Ground-state energy of a 2:1 mixture of point ions with Z = 1 and 26 in 3 dimensions

Classical point ions of the species P and Q, with charges Z = 1 and 26, fill space in the proportions 2:1. The pair energy is Z_i Z_j/r. A rigid background of charge density −1 neutralizes them, so a formula unit takes the volume 28. Bound E₀, the infimum of the energy per formula unit P₂Q over all periodic arrangements, with any cell.

Bounds are rounded outwards (lower ones down, upper ones up). Gaps and other differences come from the printed bounds.

Spread each charge over a ball of radius a. That can only lower the repulsions, and the smeared system's field energy is nonnegative. Undoing the self-energy and the change in the background's attraction leaves −3Z²/(5a) − 2πZa²/5 per particle (Onsager, Lieb and Narnhofer). With one radius for all, the best volume is ΣZ²/ΣZ = 678/28, so a = 1.795 and E₀ ≥ −340.00 (bounds use the unrounded a). It's better to let each cover just the background that it neutralizes, which gives −0.9Z²/a:
species | a | bound per particle | number
P | 0.62035 | −1.4508 | 2
Q | 1.8378 | −331.0506 | 1
The sum is E₀ ≥ −333.953.

Neutral crystals can coexist as thick slabs, and their energies add. The table gives Ewald energies per particle. It has the pure crystals and the best compounds tried (overall or for this composition), whose free parameters are tuned within a range.
formula | structure type | if unmixed | change | value, at most
P | bcc | – | – | −1.4442
Q | bcc | – | – | −329.5531
PQ | rock salt | −165.4987 | −0.42 | −165.9220
PQ | NiAs (c/a = 1.63) | −165.4987 | −0.42 | −165.9216
P₂Q | AlB₂ (c/a = 0.94) | −110.8138 | 0.32 | −110.4981
P₂Q | fluorite | −110.8138 | 0.37 | −110.4401
P₂Q | MoSi₂ (c/a = 2.2) | −110.8138 | 1.1 | −109.6705
P₃Q | BiF₃ | −83.4714 | −0.048 | −83.5189
P₃Q | Cr₃Si | −83.4714 | −0.027 | −83.4987
The lowest combination with the right composition is P + PQ, with E ≤ −333.288. Here PQ is Fm-3m with a = 4.762, P at (0, 0, 0), Q at (1/2, 1/2, 1/2). This state is 0.665 above the better smearing bound. Overlaps account (from unrounded values) for 0.3% (P–P), under 0.1% (P–Q) and 25.1% (Q–Q), and field energy for the rest.

More generally, replace each pair energy by a smooth h_ij(r) that is no larger. If the matrix of Fourier transforms ĥ_ij(k) is positive semidefinite, the sum of h over all pairs and self-pairs is a sum of squares over k, so keeping k = 0 alone gives E₀ ≥ [Σ n_i n_j ∫(h_ij − v_ij)/28 − Σ n_i h_ii(0)]/2, where n = 2, 1 and v_ij is the true pair energy. A semidefinite program takes h_ij as a Gaussian-smoothed pair energy plus a polynomial in r² times a Gaussian, and interval arithmetic verifies it. Its dual is the relaxed optimum, a set of neighbour shells (uncertified, and counted only above 0.02 neighbours) that no crystal need have. The uniform balls aren't among these functions, which is why a low degree can do worse. The table has the nearest shell of each kind of pair. Gaps are relative to the size of the upper bound.
method | P around P | Q around P | Q around Q | lower bound | gap | seconds (per Gaussian width)
one radius | – | – | – | −340.00 | 2.0% | –
own radii | – | – | – | −333.953 | 0.20% | –
degree 3 | 17.2 at 1.20 | – | – | −335.63 | 0.70% | 0.3
degree 7 | 1.41 at 1.09 | 5.22 at 2.33 | 12.8 at 3.43 | −333.756 | 0.14% | 0.5
degree 15 | 0.79 at 1.10 | 5.07 at 2.30 | 12.6 at 3.43 | −333.658 | 0.11% | 1.2
degree 25 | 0.78 at 1.10 | 5.07 at 2.30 | 12.6 at 3.43 | −333.656 | 0.11% | 2.1
So −333.656 ≤ E₀ ≤ −333.288. For comparison, P has 8 P around P at 1.09; PQ has 12 P around P at 3.37, 6 Q around P at 2.38 and 12 Q around Q at 3.37.

Do the species mix? For one species with Z = 1 at density 1, the same method proves an energy ε of at least −1.448107 per particle. By scaling, a fully separated state, whatever its crystals, has E ≥ Σ n Z^(5/3) ε ≥ −333.334, and the pure crystals above give E ≤ −332.441. No trial state here is below −333.334, so the bounds only show that mixing saves at most 1.215 per formula unit.